Second-order perturbation theory made rigorous: a lower bound on the ²S energy of Y³⁴⁺

In Y³⁴⁺, N = 5 electrons move around a fixed nucleus of charge Z = 39. In atomic units their nonrelativistic Hamiltonian is H = Σ h_i + Σ 1/r_ij, with h = −½∇² − Z/r and the second sum over the 10 pairs. We bound E, the lowest energy with total spin S = 1/2, orbital angular momentum L = 0 and even parity, in the continuum and not just in a basis set. H conserves those and the z components of S and L, so we fix them all. States and levels of H always mean those of this sector. Working is shown rounded, but the final bounds have been verified in interval arithmetic from the exact integrals. Bounds on E are rounded outwards, and the windows between them come from the printed numbers. Some other working uses unrounded values, so its last digits may not match, and a number printed as zero may only be small.

Shells and pairs
The levels of h are −Z²/2n², which is −760.5 for the K shell (1s) and −190.125 for the L shell (2s and 2p). Call everything orthogonal to them external, or X. There h ≥ −Z²/18 = −84.5. The lowest occupation of the shells is K²L³, with a one-electron energy of −(11/8)Z² = −2091.375. Its only ²S term comes from the configuration 1s² 2s 2p². Call it Φ. Here are the hydrogenic pair states ψ, with the mean number of pairs that Φ has in each. The last column is the squared norm of the part of ψ/r₁₂ in which both electrons are external.
pair | number | ⟨r₁₂⟩ | ⟨1/r₁₂⟩ | both external
1s² ¹S | 1 | 0.05609 | 24.38 | 291
1s2s ¹S | 1/2 | 0.1582 | 9.041 | 55.3
1s2s ³S | 3/2 | 0.1606 | 7.329 | 1.50
1s2p ¹P° | 1 | 0.1310 | 10.13 | 28.7
1s2p ³P° | 3 | 0.1380 | 8.803 | 6.66
2s² ¹S | 0 | 0.2170 | 5.865 | –
2s2p ¹P° | 1/2 | 0.1725 | 7.465 | 19.5
2s2p ³P° | 3/2 | 0.2284 | 5.180 | 2.42
2p² ¹S | 1 | 0.1752 | 8.455 | 49.9
2p² ³P | 0 | 0.1851 | 6.398 | –
2p² ¹D | 0 | 0.1811 | 7.221 | –
The pairs 2s² ¹S and 2p² ¹S have the same symmetry. The element between them is 0.04840 for r₁₂.

The upper bound
Summed over the pairs, the repulsion is 24.38 + (1/2)·9.041 + (3/2)·7.329 + 10.13 + 3·8.803 + (1/2)·7.465 + (3/2)·5.180 + 8.455 = 96.4, so the hydrogenic state has the energy −1995.0. With Z − q in place of Z in its orbitals, it has −(11/8)(Z² − q²) + 2.472(Z − q). That is least at q = 0.899, and gives E ≤ −1996.0. Hydrogenic orbitals with the separate charges 38.6 for 1s, 37.6 for 2s and 36.6 for 2p, made orthogonal in order of n, give E ≤ −1996.9.

Floors under the other states
Bazley's inequality says that 1/r₁₂ ≥ Π(Π r₁₂ Π)⁻¹Π for any projector Π on pair states. For each pair we may choose Π according to where the other electrons are, since that commutes with everything that acts on the pair. Take Π to project on the KK, KL or LL pair states, whichever makes the number of K electrons 2. The resulting Hamiltonian conserves the occupation of the shells. With two K electrons, each pair within the K and L shells keeps a repulsion of 1/⟨r₁₂⟩. The exception is 2s² ¹S with 2p² ¹S, whose 2 × 2 matrix has to be inverted. That gives them 4.910 and 6.083, with −1.357 between them. All other pairs keep nothing.

In K²L²X, the K and L electrons must have spin 0 or 1. Of such terms, 1s² 2s² with 1s² 2p² ¹S keeps the least repulsion, 17.83 + 6.320 + 3·6.228 + 4.910 = 47.7 in 1s² 2s², likewise 53.3 in 1s² 2p², and −1.4 between them. The lower eigenvalue of that matrix is 47.4. In the same way, each other occupation that occurs in the sector has a floor under its energy.
occupation | one-electron energy ≥ | lowest term | repulsion kept | floor
K²L²X | −1985.8 | 1s² 2s² with 1s² 2p² ¹S | 47.4 | −1938.3
K²LX² | −1880.1 | 1s² 2s ²S | 30.3 | −1849.8
KL⁴ | −1521.0 | – | 0 | −1521.0
KL³X | −1415.4 | – | 0 | −1415.4
KL²X² | −1309.8 | – | 0 | −1309.8
L⁵ | −950.6 | – | 0 | −950.6
L⁴X | −845.0 | – | 0 | −845.0
L³X² | −739.4 | – | 0 | −739.4
Of the remaining occupations that symmetry doesn't rule out, K²X³ has the lowest floor, −1756.7.
Φ itself keeps a repulsion of 75.3, for an energy of −2016.1. So far, then, E ≥ −2016.2.

Treating Φ exactly
We needn't give up any repulsion in Φ. Let μ = ⟨Φ|H|Φ⟩ = −1995.0, and let R = (H − μ)Φ be the residual. Divide the states orthogonal to Φ into parts, such that H is at least the operator that equals μ + g_c on part c, and let w_c be the squared norm of R in that part. For a state aΦ + Σ χ_c, completing the square in each χ_c gives
⟨H − μ + x⟩ ≥ x|a|² + Σ [2 Re(a⟨χ_c|R⟩) + (x + g_c)|χ_c|²] ≥ [x − Σ w_c/(x + g_c)]|a|².
So E ≥ μ − x whenever every x + g_c is positive and x ≥ Σ w_c/(x + g_c). This is the Feshbach–Schur, or Löwdin, bound. Each gap g_c is a floor less μ.

Since Φ is an eigenstate of Σ h_i, R is just the part of (Σ 1/r_ij)Φ that is orthogonal to Φ. Its weight in KL²X² is (1/2)·55.3 + (3/2)·1.50 + 28.7 + 3·6.66 = 78.6. Its weight in K²L²X can be estimated from the spherical mean Y(r) of the potential that an outer electron feels from the others. The external part of Y times its orbital has a squared norm of ⟨Y²⟩ less the part within K and L, which is 1046 − 900.2 = 145 for 2s and 1180 − 1046 = 134 for 2p. That adds up to 414 over the outer electrons, and with exchange and the other moves it is 337. Its whole squared norm is the variance σ² = 926, and the lowest gap is g = 56.7. Temple's inequality would give x = σ²/g = 16.3. Our inequality with a single part needs x(x + 56.7) = 926, or x = 13.2. But not all of R lies at the lowest floor. With one part for each occupation, x = 6.4:
part | weight w | gap g | w/(x + g)
K²L²X | 337 | 56.7 | 5.3
K²LX² | 63.3 | 145.2 | 0.4
KL⁴ | 25.9 | 474.0 | 0.1
KL³X | 117 | 579.6 | 0.2
KL²X² | 78.6 | 685.2 | 0.1
L⁵ | 1.77 | 1044 | 0.0
L⁴X | 11.4 | 1150 | 0.0
L³X² | 291 | 1256 | 0.2

Step 1
We can divide a part further by the hydrogenic shell n of its external electrons, counting the continuum as n = ∞. Beyond shell n, each has h ≥ −Z²/2(n + 1)². At each step we try separating the next shell wherever we can, as far as n = 4 for one external electron and n = 3 for two.

Fixing the angular momentum l of a lone external electron fixes the parity of the others and limits their L, which can rule out their lowest term. In each part of K²L²X that isn't yet divided by l, we try separating the l with the most weight among those that would raise the floor.

The Hamiltonian H′ behind the floors discards D = H − H′ ≥ 0, whose mean in Φ is Δ = 96.4 − 75.3 = 21.1. With P = |Φ⟩⟨Φ|, our bound amounts to dropping (1 − P)D(1 − P). If we drop (1 − τP)D(1 − τP) instead, R is multiplied by τ, and Φ loses (1 − τ)²Δ. Writing s = Σ w_c/(x + g_c), the condition becomes x ≥ (1 − τ)²Δ + τ²s, which at the best τ is x ≥ sΔ/(s + Δ).

Of the seven divisions that we try, we list the best two.
try | x falls by
separate n = 3 in K²L²X | 1.3
separate n = 3 in K²LX² | 0.1
use the discarded repulsion | 1.4
So we use the discarded repulsion. Then x = 5.0, with s = 6.5.

Step 2
Of the seven divisions that we try, we list the best three.
try | x falls by
separate n = 3 in K²L²X | 0.8
separate l = 1 in K²L²X | 0.1
separate n = 3 in K²LX² | 0.1
So we separate n = 3 in K²L²X. Then x = 4.1, with:
part | weight w | gap g | w/(x + g)
K²L²X with n = 3 for X | 109 | 56.7 | 1.8
K²L²X with n ≥ 4 for X | 228 | 93.6 | 2.3

Step 3
The floors don't need any repulsion in Φ. So where Π would put a pair's electron back in the L shell to make K²L³, we can instead project on pairs with that electron in shell n = 3. The largest eigenvalue of r₁₂ is under 13.62/Z with a K partner and 16.81/Z with an L partner, so that shell's floor in K²L²X rises by 39(2/13.62 + 2/16.81) = 10.4. But Φ then keeps only its KK repulsion, so Δ grows to 78.6.

Of the eight divisions that we try, we list the best three.
try | x falls by
separate l = 1 in K²L²X with n = 3 for X | 0.0
separate n = 4 in K²L²X | 0.2
separate n = 3 in K²LX² | 0.1
let the n = 3 electron of K²L²X feel the repulsion | −0.4
We keep a try only if it lowers x by at least 0.2, before rounding. Here none does, so we stop.

The proof
Take x = 4.2. The lowest gap of any state is 56.7, so every x + g_c is positive, and Σ w_c/(x + g_c) = 109.06/60.864 + 228.11/97.832 + 63.283/149.39 + 25.917/478.18 + 116.51/583.81 + 78.628/689.43 + 1.7729/1048.6 + 11.441/1154.2 + 291.40/1259.8 = 5.16. With Δ = 21.13, that makes sΔ/(s + Δ) = 4.15 ≤ x. So E ≥ μ − 4.2, with μ ≥ −1995.0.

Result
−1999.2 ≤ E ≤ −1996.9. The window of 2.3 is 2.4% of the hydrogenic state's repulsion, where Bazley's inequality alone left 19.3. For comparison, we try the hydrogenic states of six other terms, each at its best q. Only 1s² 2s² 2p with 1s² 2p³ ²P° comes out at least 0.1 below our window. It has a repulsion of 2.328Z, so with q = 0.846 its energy is at most −2001.5. That proves that the lowest ²S state lies at least 2.3 above the lowest ²P° state.